Frustrating spins 3/2 on a pair of edge-sharing tetrahedra

All 6 sites have spin s = 3/2. H = Σ J Sᵢ·Sⱼ over 11 bonds:
J = 1 on 1–2, 1–3, 1–5, 1–6, 2–4, 3–4
J = x on 1–4, 2–3, 2–5, 2–6, 5–6
As x rises from 0, bound the first point x* at which the ground state's total spin changes.

Bounds are rounded outwards (lower ones down, upper ones up), and the intercepts and slopes of the states' lines are rounded up. Percentages come from the printed bounds.

Write H = A + xB. For x ≤ 0, Lieb–Mattis applies to the sublattices {1,4} and {2,3,5,6}, of spins 2×3/2 = 3 and 4×3/2 = 6, so S = 3. Let E be the lowest energy with S = 3, and F that of the other 9 sectors. Certified diagonalization (<0.1 s) gives, at x = 0:
S | multiplets | energy ≥ | slope ⟨B⟩ ≤
0 | 34 | −12.001 | 0.751
1 | 90 | −13.334 | 3.066
2 | 120 | −14.752 | 6.409
3 | 120 | −16.200 | 10.766
4 | 96 | −14.022 | 10.067
5 | 64 | −10.934 | 9.553
6 | 35 | −6.788 | 9.150
The 3 sectors left out have energy ≥ −1.138.

Split B into solvable pieces, with S(…) summing spins:
  0.5 S(2,5,6)² ≥ 0.5×(1/2)×(3/2) = 0.375
  S₁·S₄ ≥ −(3/2)×(3/2 + 1) = −3.75
  S₂·S₃ ≥ −(3/2)×(3/2 + 1) = −3.75
Subtract the squares' s(s+1) terms, 1.5×3.75 = 5.625. So B ≥ 0.375 − 3.75 − 3.75 − 5.625 = −12.75. By Weyl, F ≥ −14.752 − 12.75x while E's state at x = 0 gives E ≤ −16.199 + 10.766x, so x* ≥ 1.447/23.516 ≥ 0.0615.

E and F are concave, so they lie above their chords and below their states' lines ⟨A⟩ + x⟨B⟩. The spin holds while one of E's lines is under F's chords, and has changed once one of F's lines is under E's chords. A coarse scan first finds the spin changed at x = 0.5, so start there.
x = 0.5: E ≥ −11.496 with line −13.609 + 4.229x, and F ≥ −12.033 (S = 2) with line −12.313 + 0.563x.
  −16.199 + 10.766x minus F's chord is −1.447 at 0 and 1.217 at 0.5, so x* ≥ 0.5×1.447/2.664 ≥ 0.27.
  −12.313 + 0.563x minus E's chord is 3.887 at 0 and −0.5355 at 0.5, so x* ≤ 0.5×3.887/4.4225 ≤ 0.44.
x = 0.4: E ≥ −12.161 with line −15.5 + 8.35x, and F ≥ −12.315 (S = 2) with line −14.486 + 5.429x.
  −15.5 + 8.35x minus F's chord is −0.748 at 0 and 0.155 at 0.4, so x* ≥ 0.4×0.748/0.903 ≥ 0.331.
  −14.486 + 5.429x minus E's chord is 1.714 at 0 and −0.1534 at 0.4, so x* ≤ 0.4×1.714/1.8674 ≤ 0.368.
x = 0.35: E ≥ −12.602 with line −15.828 + 9.219x, and F ≥ −12.594 (S = 2) with line −14.594 + 5.717x.
  [0, 0.35] is safe: at worst, at 0.35, −12.601 < −12.594.
  −15.828 + 9.219x minus F's chord is −0.00735 at 0.35 and 0.1746 at 0.4, so x* ≥ 0.35 + 0.05×0.00735/0.18195 ≥ 0.3520.
  −14.594 + 5.717x minus E's chord is 0.00895 at 0.35 and −0.1462 at 0.4, so x* ≤ 0.35 + 0.05×0.00895/0.15515 ≤ 0.3529.

So 0.3520 ≤ x* ≤ 0.3529. The width is 0.26% of the lower end, and Weyl's bound reached 17% of that end. To first order in x, S = 2 would cross at (−14.752 + 16.2)/(10.766 − 6.409) ≈ 0.332. Classical spins start to cant near 0.333. Further diagonalization finds a ground state with S = 2 at x = 0.354 and 0.5; S = 1, 2 or 3 (tied to rounding) at x = 1; S = 2 at x = 1.5 and 2; S = 1 at x = 3, 5 and 10.